Testing a trial state with one node for a particle on the 3-sphere

A particle on the unit 3-sphere has H = −∇² + V with V = −2 cos θ (ħ²/2m = 1), where θ is the angle from a pole. E₀ < E₁ < … are its levels among functions of θ alone. Here ∇²ψ = ψ″ + 2ψ′ cot θ, with weight sin²θ. With c = cos θ ∈ [−1, 1], V = −2c. The state ψ = c − 1/3 has as many nodes as the eigenfunction of E₁, and mean energy C. Prove or refute the claim E₁ ≤ C.

Bounds are rounded outwards (lower ones down, upper ones up). Gaps and percentages come from the rounded numbers as printed.

The variational principle covers the trial state only if it is orthogonal to the exact lowest state. Here ψ′ = −sin θ. Averaging over the normalized measure, ⟨cⁿ⁺²⟩/⟨cⁿ⟩ = (n + 1)/(n + 4) and odd moments vanish, so ⟨c²⟩ = 1/4. Then
  norm = ⟨c² − 2c/3 + 1/9⟩ = 1/4 + 1/9 = 13/36
  kinetic = ⟨−c² + 1⟩ = −1/4 + 1 = 3/4
  potential = ⟨−2c³ + 4c²/3 − 2c/9⟩ = 1/3
so C = (3/4 + 1/3)/(13/36) = 3.

Let ξ = P exp(−∫W dθ) have one node in 0 < θ < π. States that vanish at ξ's node form a subspace of codimension one, on which Barta's argument works on each side, so E₁ ≥ inf U with U = Hξ/ξ = V + div W − W² + (2WP′ − ∇²P)/P and div W = W′ + 2W cot θ. W is chosen to cancel the pole, and primes mean d/dθ. Take P = c − 1/4 and W = (2/5) sin θ. Then
  2WP′ − ∇²P = 4c²/5 + 3c − 4/5 = (4c/5 + 16/5)(c − 1/4)
  V + div W − W² = 4c²/25 − 4c/5 − 4/25
  U = 4c²/25 + 76/25
  U − 76/25 = 4c²/25 ≥ 0
so E₁ ≥ 76/25 = 3.04. That exceeds C, so the claim is false.

A second Ritz value is always an upper bound. Take φ = 1 and the orthogonal χ = c. Matrix elements are taken as (g, Hh) = ∫(g′h′ + Vgh). Averaging over the normalized measure, ⟨cⁿ⁺²⟩/⟨cⁿ⟩ = (n + 1)/(n + 4) and odd moments vanish, so ⟨c²⟩ = 1/4. Then
  (φ, Hφ) = ⟨−2c⟩ = 0
  (φ, Hχ) = ⟨−2c²⟩ = −1/2
  (χ, Hχ) = ⟨−2c³ − c² + 1⟩ = −1/4 + 1 = 3/4
  ‖χ‖² = ⟨c²⟩ = 1/4
The Ritz values solve E(E − 3) = 1, so E₀ ≤ 3/2 − √((3/2)² + 1) = 3/2 − √13/2 < −0.302 and E₁ ≤ 3/2 + √((3/2)² + 1) = 3/2 + √13/2 < 3.303.

So 3.040 ≤ E₁ ≤ 3.303, a gap of 7.7% of the spacing E₁ − E₀ (3.43). Numerically (uncertified) E₁ ≈ 3.1130. On the same scale the lower bound misses it by 2.1%, and the upper by 5.5%.